Temple's bound for H₈⁷⁺ as a piece of the honeycomb lattice

Nuclei 1–8, each of charge 1, are fixed in the xy plane at (0,1), (2,1), (3,0), (5,0), (6,1), (8,1), (9,0) and (11,0), with x in units of 0.6 and y in units of 0.6√3. An electron in ℝ³, at distances r₁, …, r₈ from them, has H = −½Δ − 1/r₁ − … − 1/r₈ in atomic units. We enclose its ground energy E from a trial function's mean ⟨H⟩ and variance σ².

Bounds are rounded outwards (lower ones down, upper ones up), and gaps come from the printed numbers. Each basis's ⟨H⟩ and Eckart's numerator are rounded up, and ρ and Eckart's denominator down.

The point group C₂h makes the sites within {1,8}, {2,7}, {3,6} and {4,5} equivalent. The distances, which the sums use unrounded, are
site | to 1 | to 2 | to 3 | to 4 | to 5 | to 6 | to 7 | to 8 | others' charge/distance, summed | ⟨H⟩ in its 1s orbital
1 | 0 | 1.2 | 2.08 | 3.17 | 3.6 | 4.8 | 5.50 | 6.68 | 2.45 | −2.75
2 | 1.2 | 0 | 1.2 | 2.08 | 2.4 | 3.6 | 4.33 | 5.50 | 3.26 | −3.39
3 | 2.08 | 1.2 | 0 | 1.2 | 2.08 | 3.17 | 3.6 | 4.8 | 3.43 | −3.55
4 | 3.17 | 2.08 | 1.2 | 0 | 1.2 | 2.08 | 2.4 | 3.6 | 3.64 | −3.74

The ground state has no node, so the group leaves it unchanged, and all trial functions below are invariant too. If ρ is at most the next level of that symmetry, then ⟨(H−E)(H−ρ)⟩ ≥ 0, so E ≥ ⟨H⟩ − σ²/(ρ − ⟨H⟩) once ⟨H⟩ < ρ. Birman–Schwinger with N Sturmian shells on each of the 8 sites and a bounded tail certifies these floors under the first three such levels:
N | lowest | second | third | time
2 | −6.08 | −5.85 | −5.55 | 40 ms
4 | −4.53 | −3.93 | −3.30 | 40 ms
6 | −4.31 | −3.54 | −2.81 | 0.1 s
8 | −4.27 | −3.43 | −2.68 | 0.5 s
12 | −4.257 | −3.386 | −2.633 | 6.0 s
So take ρ = −3.39.

As a first trial function u, add up
e^(−2rᵢ²) for i = 1,8;
3e^(−2rᵢ²) for i = 2,7;
6e^(−2rᵢ²) for i = 3,6;
2e^(−0.25rᵢ²) + 10e^(−2rᵢ²) for i = 4,5.
With T = −½Δ and V = T − H, normalized u has ⟨T⟩ = 0.989, ⟨V⟩ = 5.114, ‖Tu‖² = 3.23, 2⟨Tu,Vu⟩ = 13.62 and ⟨V²⟩ = 28.71. So ⟨H⟩ is in [−4.125, −4.124] and σ² = ‖Hu‖² − ⟨H⟩² ≈ 3.23 − 13.62 + 28.71 − 17.02, from unrounded integrals, is at most 1.31, which gives E ≥ −4.125 − 1.31/0.734 ≥ −5.91.

Now give each site Gaussians with exponents 0.05×2.5ʲ, j = 0–31 for s, 1–10 for p, 1–6 for d and 2–4 for f, and keep their combinations of that symmetry; the interval integrals take 33 s. Temple uses the Ritz vector, and Lehmann's bound is Temple's maximized over the basis, which grows in j or in angular momentum, whichever gives the smaller σ². The split is the percentage of σ² within 0.08 of a site, from 0.08 to 0.8, and beyond 0.8 (uncertified).
basis | size | ⟨H⟩ | σ² ≤ | split | Temple | Lehmann | its gap/(−E)
s, j≤3 | 16 | −4.172 | 0.979 | 35/52/13 | −5.43 | −5.32 | 27%
s, j≤6 | 28 | −4.226 | 0.493 | 71/21/8 | −4.82 | −4.76 | 13%
s, j≤10 | 44 | −4.227 | 0.170 | 44/34/22 | −4.44 | −4.42 | 4.5%
sp, j≤10 | 124 | −4.2516 | 0.0784 | 92/4/4 | −4.343 | −4.340 | 2.1%
sp, j≤15 | 144 | −4.2516 | 0.0133 | 58/21/21 | −4.268 | −4.267 | 0.36%
sp, j≤20 | 164 | −4.25165 | 0.00636 | 13/43/44 | −4.2591 | −4.2584 | 0.16%
spd, j≤20 | 236 | −4.25225 | 0.00109 | 72/13/15 | −4.2536 | −4.2535 | 0.029%
spd, j≤25 | 256 | −4.252259 | 0.000392 | 21/37/42 | −4.25272 | −4.25266 | 0.0094%
spdf, j≤25 | 304 | −4.252274 | 0.000166 | 48/35/17 | −4.25247 | −4.25246 | 0.0044%
spdf, j≤31 | 328 | −4.2522746 | 9.30×10⁻⁵ | 8/62/30 | −4.252383 | −4.252370 | 0.0022%
In the last row Temple's bound is 9.30×10⁻⁵/0.862 ≈ 0.00011 under ⟨H⟩, and beats the Sturmian floor −4.257.

Raising the top exponent from 477 to 46566 divides σ² by 5.9 and lifts Temple's bound by 0.075, while the unrounded ⟨H⟩ moves by 6×10⁻⁶. A missing cusp costs variance in proportion to (charge × ψ)² at the site. The best ψ has |ψ| = 0.045 at {1,8}, |ψ| = 0.20 at {2,7}, |ψ| = 0.35 at {3,6} and |ψ| = 0.54 at {4,5}, which, counting every site, predicts shares of <1%, 9%, 27% and 64%; within 0.08 of the sites, the row sp, j≤10 has <1%, 8%, 26% and 65%.

Leaving out some of the 328 functions moves the two unrounded bounds as follows:
left out | ⟨H⟩ rises by | Lehmann falls by
j>10 | 5.8×10⁻⁶ | 0.082
exponents up to 0.125 | 2.0×10⁻⁶ | 1.3×10⁻⁵
p | 0.00061 | 0.0093
d | 0.00012 | 0.0020
f | 1.5×10⁻⁵ | 0.00020
those on {1,8} | 0.00015 | 0.00038
those on {2,7} | 0.0030 | 0.0030
those on {3,6} | 0.0089 | 0.040
those on {4,5} | 0.030 | 0.032

The second level's floor from N = 2, −5.85, is under E itself and can't serve as ρ. With ρ = −3.93 from N = 4, Temple's last gap would be 0.00029 in place of 0.00011. Ignoring symmetry, ρ couldn't exceed the first excited level, about −3.819 (uncertified), which would widen the gap at least 1.9-fold. Lehmann's method with two levels under ρ = −2.64 gives E ≥ −4.252326. Its floor for the second level of this symmetry, with the second Ritz value, puts that level in [−3.375973, −3.375893], which is [0.87630, 0.87644] above E. By Eckart's inequality, at most (⟨H⟩ − E)/(ρ − E) ≤ 5.2×10⁻⁵/0.862 ≤ 6.1×10⁻⁵ of the last Ritz vector's squared norm lies outside the true state. Altogether −4.252326 ≤ E ≤ −4.2522746.